An exciton in a dielectric quantum well

Both carriers lie in the midplane of a slab of width L = 2, with 7/3 times its surroundings' permittivity, so v = 1/r + 2Σ 0.4ⁿ/√(r² + 4n²) over n ≥ 1. In excitonic units the relative motion in the continuum plane has H = −½∇² + V, with V = −v. Enclose E, the lowest level with angular momentum m = 3.

Bounds are rounded outwards (lower ones down, upper ones up), and coefficients so as to lower each tangent and raise the parabola. Gaps and percentages come from the printed numbers.

On radial functions, with measure r dr, H = −½(d²/dr² + (1/r)d/dr) + 4.5/r² + V. Near 0, v ≈ 1/r + 0.5108, and far out v ≈ (7/3)/r − (280/27)/r³. Since V ≥ −(7/3)/r, the Coulomb level with no nodes, n = 7/2, gives E ≥ −(7/3)²/(2·3.5²) = −2/9. V is convex in 1/r, so it lies above its tangent at r = 6.4, −0.0344 − 1.958/r. Hence E ≥ −0.0344 − 1.958²/(2·3.5²) ≥ −0.1909. V is concave in r², so it lies below the parabola −0.4149 + 0.00215r² that touches at r = 7.8. Its frequency is ω = √0.0043, so E ≤ −0.4149 + 4ω ≤ −0.1526.

The positive function ψ = r³ (r + 1.6)^(0.512) exp(−0.61r) has
  Hψ/ψ = V − 0.18605 + 1.015/r + 1.43232/(r + 1.6) + 0.124928/(r + 1.6)².
Interval arithmetic shows that this exceeds −0.188 everywhere, so by Barta's theorem E does too.
Some values, each from the unrounded v:
r | r·v | V | tangent | parabola | Hψ/ψ
0.2 | 1.10 | −5.51 | −9.82 | −0.415 | 0.215
0.7 | 1.34 | −1.92 | −2.83 | −0.414 | −0.00525
2 | 1.77 | −0.884 | −1.01 | −0.406 | −0.155
4 | 2.05 | −0.512 | −0.524 | −0.381 | −0.184
5 | 2.12 | −0.423 | −0.426 | −0.361 | −0.186
7 | 2.20 | −0.314 | −0.314 | −0.310 | −0.187
10 | 2.25 | −0.225 | −0.230 | −0.200 | −0.186
20 | 2.31 | −0.115 | −0.132 | 0.445 | −0.184
40 | 2.33 | −0.0582 | −0.0834 | 3.03 | −0.184

Temple's E ≥ ⟨H⟩ − variance/(ρ − ⟨H⟩) needs a floor ρ under all but one level of m = 3. The tangent at r = 9.5, with n = 9/2, gives −0.0145 − 2.11²/(2·4.5²) ≥ −0.1245. That is used as ρ. The trial φ = r³ (1 + (131/350)r)exp(−0.66r) has Hφ = r³ (2273/4375 − (142659/1750000)r)exp(−0.66r) + (V + 1/r)φ, so ⟨H⟩ ≈ 0.1527 − 0.3383 = −0.1856, the first term being kinetic, with variance 3.17e-6. Subtracting 3.17e-6/0.0611 gives E ≥ −0.1857.

Lehmann's and Ritz's bounds from r³ (1 + (α − 2/7)r)exp(−αr), with a geometric sequence of α chosen afresh in each row. The moments (uncertified) are Ritz's, and the variance is that of the mixture with the highest Temple bound. Gaps are relative to the binding at the best upper bound.
functions | first α | ratio | ⟨r⟩ | ⟨v⟩ | variance | lower | upper | gap/binding | seconds, given the α
1 | 0.66 | – | 7.14 | 0.338 | 3.2e-6 | −0.185625 | −0.185572 | 2.9e-4 | 0.006
2 | 0.63 | 1.2 | 7.25 | 0.334 | 5.1e-7 | −0.1856209 | −0.1856137 | 3.9e-5 | 0.007
3 | 0.63 | 1.3 | 7.25 | 0.334 | 5.4e-8 | −0.18561492 | −0.18561411 | 4.4e-6 | 0.009
5 | 0.5 | 1.3 | 7.25 | 0.334 | 7.8e-9 | −0.185614311 | −0.185614217 | 5.1e-7 | 0.01

So −0.185614311 ≤ E ≤ −0.185614217. Half of the variance comes from r < 11 with one function, and from r < 18 with 5. Relative to the binding energy, the earlier lower bounds fall short of the best upper one by 20% (Coulomb), 2.8% (tangent) and 1.3% (Barta).

Some low levels:
m, level | tangent | parabola | lower | upper
0, 1 | −2.511 | −0.968 | −2.49429 | −2.49428
1, 1 | −0.61 | −0.428 | −0.57442 | −0.57441
0, 2 | −0.61 | −0.242 | −0.54244 | −0.54243
2, 1 | −0.3182 | −0.242 | −0.30375 | −0.30374
1, 2 | −0.3182 | −0.1526 | −0.27503 | −0.27502
0, 3 | −0.3182 | −0.1027 | −0.26090 | −0.26089
So 2p lies at least 0.0319 below 2s, with which 1/r makes it degenerate. The first two s levels' upper bounds give binding energies in the ratio 4.6, against 9 for 1/r.